Weighted cluster bounds for the t–J–V model on the Lieb lattice at n = 4/9

Spin-½ electrons move on an infinite two-dimensional lattice with sites A, B and C in each cell, and the operators c are projected so that no site is doubly occupied. Each cell's bonds, with the far end's cell offset in brackets, are A–B, A–C, B–A(1,0), C–A(0,1). Coordination numbers are 4 for A, and 2 for B and C.

  H = Σ_bonds [−t T_ij + V n_i n_j + J(S_i·S_j − (1/4) n_i n_j)],

with T_ij = Σ_σ (c†_iσ c_jσ + h.c.), n_i = n_i↑ + n_i↓ and S_i the spin at i. Here t = 1, V = 3 and J = 1. There are n = 4/9 electrons per site, or 4/3 per cell, and e is the ground-state energy per site. How well do clusters of 2 to 10 sites bound e from below?

Bounds are rounded outwards (lower ones down, upper ones up), and levels are rounded down unless marked “about”. Unless stated otherwise, gaps and percentages come from the printed numbers.

Single bonds. Sharing each site's terms equally among its bonds writes H − μ Σ n_i, with μ = −2.5, as a sum of two-site operators h.
  4 per cell (1 = A, 2 = B): h = −T_12 + S_1·S_2 + 2.75 n_1 n_2 + 0.625 n_1 + 1.25 n_2. With N = 0 to 2 electrons the lowest levels are 0, 0.9375 − 0.0625√281 ≥ −0.1102 and 3.875.
A cell has ⟨Σ n_i⟩ = 4/3, so e ≥ [4 × (−0.1102) − 2.5 × 4/3]/3 ≥ −1.2581.

Upper bounds come from trial states. Uncorrelated sites, filled at random, have energy 176/243. A Fermi sea with one fixed spin direction on each site in a tripled cell (a net spin of 0.22 per site, densities that differ by up to 0.85 on equivalent sites) gives e ≤ −0.2972. Separate strips holding 11/12 of the bonds, in matrix-product states of bond dimension 120, give e ≤ −0.3163. Large domains of trial states with densities 1/3 and 2/3 give e ≤ −0.3383. A gap is the distance from a lower bound to −0.3383, relative to the energy 176/243 + 0.3383 ≈ 1.0626 gained over the uncorrelated sites.

Anderson's clusters. Averaging a ground state over the lattice's symmetries keeps its energy and gives equivalent terms equal means. The equivalent sites are B ~ C. So if a cluster operator h has the same total coefficient, for each type of term, as one cell of H − μ Σ n_i, then 3e − (4/3)μ = ⟨h⟩, which is at least the lowest level λ of h over all sectors of particle number and Sᶻ. Each bound has its own best μ, and a cluster's means refer to a mixture of the lowest states of h with the right density. The table gives the lower bound on e when each total is shared equally, and when the shares are optimized. Sites are named by position, so B10 is site B of cell (1,0).
row | sites | shape | bonds | largest sector | equal weights | optimized | gap | seconds
(a) | A00 B00 C00 | path | 2 | 6 | −0.7913 | −0.7913 | 43% | <0.1
(b) | A00 B00 A10 | path | 2 | 6 | −0.9370 | −0.9370 | 56% | <0.1
(c) | B01 C10 A11 B11 | star | 3 | 12 | −0.5855 | −0.5855 | 23% | <0.1
(d) | A00 B00 C00 A01 | path | 3 | 12 | −0.8048 | −0.7373 | 38% | <0.1
(e) | B01 C10 A11 B11 C11 | star | 4 | 30 | −0.4761 | −0.4761 | 13% | <0.1
(f) | A01 B01 C10 A11 B11 C11 | tree | 5 | 90 | −0.5977 | −0.4595 | 11% | 0.2
(g) | B00 B01 A10 B10 C10 A11 B11 | tree | 6 | 210 | −0.5626 | −0.5378 | 19% | 0.2
(h) | A01 B01 A10 C10 A11 B11 C11 | tree | 6 | 210 | −0.6666 | −0.4486 | 10% | 0.3
(i) | A00 B00 C00 A01 B01 A10 C10 A11 | 8-ring | 8 | 560 | −0.6248 | −0.6248 | 27% | 0.2
(j) | A01 B01 A10 C10 A11 B11 C11 A12 | tree | 7 | 560 | −0.6895 | −0.4397 | 9.5% | 0.6
(k) | A00 B00 C00 A01 B01 C01 A10 C10 A11 | 8-ring, one dangling site | 9 | 1680 | −0.6101 | −0.5351 | 19% | 1
(l) | A01 B01 A10 C10 A11 B11 C11 A12 A21 | tree | 8 | 1680 | −0.7486 | −0.4327 | 8.9% | 1
(m) | A01 B01 C01 A02 B02 C10 A11 B11 C11 A12 | 8-ring, two dangling sites | 10 | 4200 | −0.5724 | −0.4447 | 10% | 5
With equal weights (d), (f), (g), (h), (i), (j), (k), (l) and (m) each lose to some smaller cluster. Optimized, (f) with 6 sites beats every equal-weight row. At equal size, optimized (j) beats (i) and (l) beats (k) despite having fewer bonds.

Number the sites as listed, from 1. Row (d) has bonds 12 13 34. Its optimized weights, at μ = 0.58, round to
  h = −0.92 T_12 − 2.52 T_13 − 0.56 T_34 + 0.72 S_1·S_2 + 2.2 S_1·S_3 + 1.08 S_3·S_4 + 4.48 n_1 n_2 + 2.52 n_1 n_3 + 4 n_3 n_4 + 0.03 n_1 − 0.61 n_4 − 0.7 n_2 − 0.46 n_3.
With 0, 1, 2, … electrons the lowest levels are about 0.00, −2.989, −2.984, −0.53, 7.25. The proved minimum gives e ≥ [−2.9890 + 0.58 × 4/3]/3 ≥ −0.7386. A separate certificate, not shown, has less rounded coefficients, and its own minimum over all particle numbers gives −0.7373.

Row (f) has bonds 12 24 34 45 46. Its optimized weights, at μ = 1.25, round to
  h = −0.06 T_12 − 1.02 T_24 − 2.92(T_34 + T_45 + T_46)/3 + 0.64 S_1·S_2 + 0.85 S_2·S_4 + 2.51(S_3·S_4 + S_4·S_5 + S_4·S_6)/3 + 0.63 n_1 n_2 + 2.67 n_2 n_4 + 7.7(n_3 n_4 + n_4 n_5 + n_4 n_6)/3 − 0.19 n_1 − 1.06 n_4 − 0.66 n_2 − 1.84(n_3 + n_5 + n_6)/3.
The levels are about 0.00, −2.83, −3.043, −3.048, −3.047, −3.059, 5.63. The proved minimum gives e ≥ [−3.0594 + 1.25 × 4/3]/3 ≥ −0.4643. A separate certificate with less rounded coefficients gives −0.4595.

Row (l) has bonds 12 25 34 45 56 57 69 78. In its certificate, at μ = 1.07, h is the sum over rows of the coefficient times the average of the operators.
operators | equal share | mean at equal shares (uncertified) | optimized coefficient, rounded
T_ij, total −4:
  T_12, T_34, T_69, T_78 | 1/2 | 0.94 | −0.29
  T_25, T_45, T_56, T_57 | 1/2 | 0.25 | −3.71
S_i·S_j, total 4:
  S_1·S_2, S_3·S_4, S_6·S_9, S_7·S_8 | 1/2 | −0.001 | 2.17
  S_2·S_5, S_4·S_5, S_5·S_6, S_5·S_7 | 1/2 | −0.01 | 1.83
n_i n_j, total 11:
  n_1 n_2, n_3 n_4, n_6 n_9, n_7 n_8 | 1/2 | 0.003 | 1.78
  n_2 n_5, n_4 n_5, n_5 n_6, n_5 n_7 | 1/2 | 0.03 | 9.22
n_i on A, total −1.07:
  n_1, n_3, n_8, n_9 | 4/5 | 0.52 | −0.21
  n_5 | 1/5 | 0.14 | −0.86
The terms that leave no choice add −2.14(n_2 + n_4 + n_6 + n_7)/4.
The levels are about 0.00, −2.56, −2.723, −2.712, −2.725, −2.727, −2.700, −2.689, −2.688, 5.87. The proved minimum gives e ≥ [−2.7269 + 1.07 × 4/3]/3 ≥ −0.4335. A separate certificate with less rounded coefficients gives −0.4327. Equal weights let ⟨T_12⟩ exceed ⟨T_25⟩ by 0.69, and the optimum brings both to about 0.43.

Reweighting (l) gains 0.3159, or 77% of its gap at equal weights. By the unrounded bounds of separate runs, reweighting only T_ij gives 85% of that gain, only n_i gives 30%, only n_i n_j gives 6% and only S_i·S_j gives 1%. Reweighting all but T_ij gives 58%, all but n_i gives 95%, all but n_i n_j gives 94% and all but S_i·S_j gives over 99%.

The gap 0.0944 of (l) splits among the terms of H by the difference of their uncertified means:
term | coefficient per site | mean in the bound | in the best trial state | part of the gap
T_ij | −4/3 | 0.43008 | 0.33875 | 0.1218
S_i·S_j | 4/3 | −0.02203 | −0.00804 | 0.0187
n_i n_j | 11/3 | 0.04641 | 0.03382 | −0.0462
These approximate parts add up to 0.0943.

Result: −0.4327 ≤ e ≤ −0.3383, a gap of 8.9%. The lower bound comes from the separate certificate for row (l). The best single-domain mean-field energy found, −0.2972, is too high by 0.0411 to 0.1355.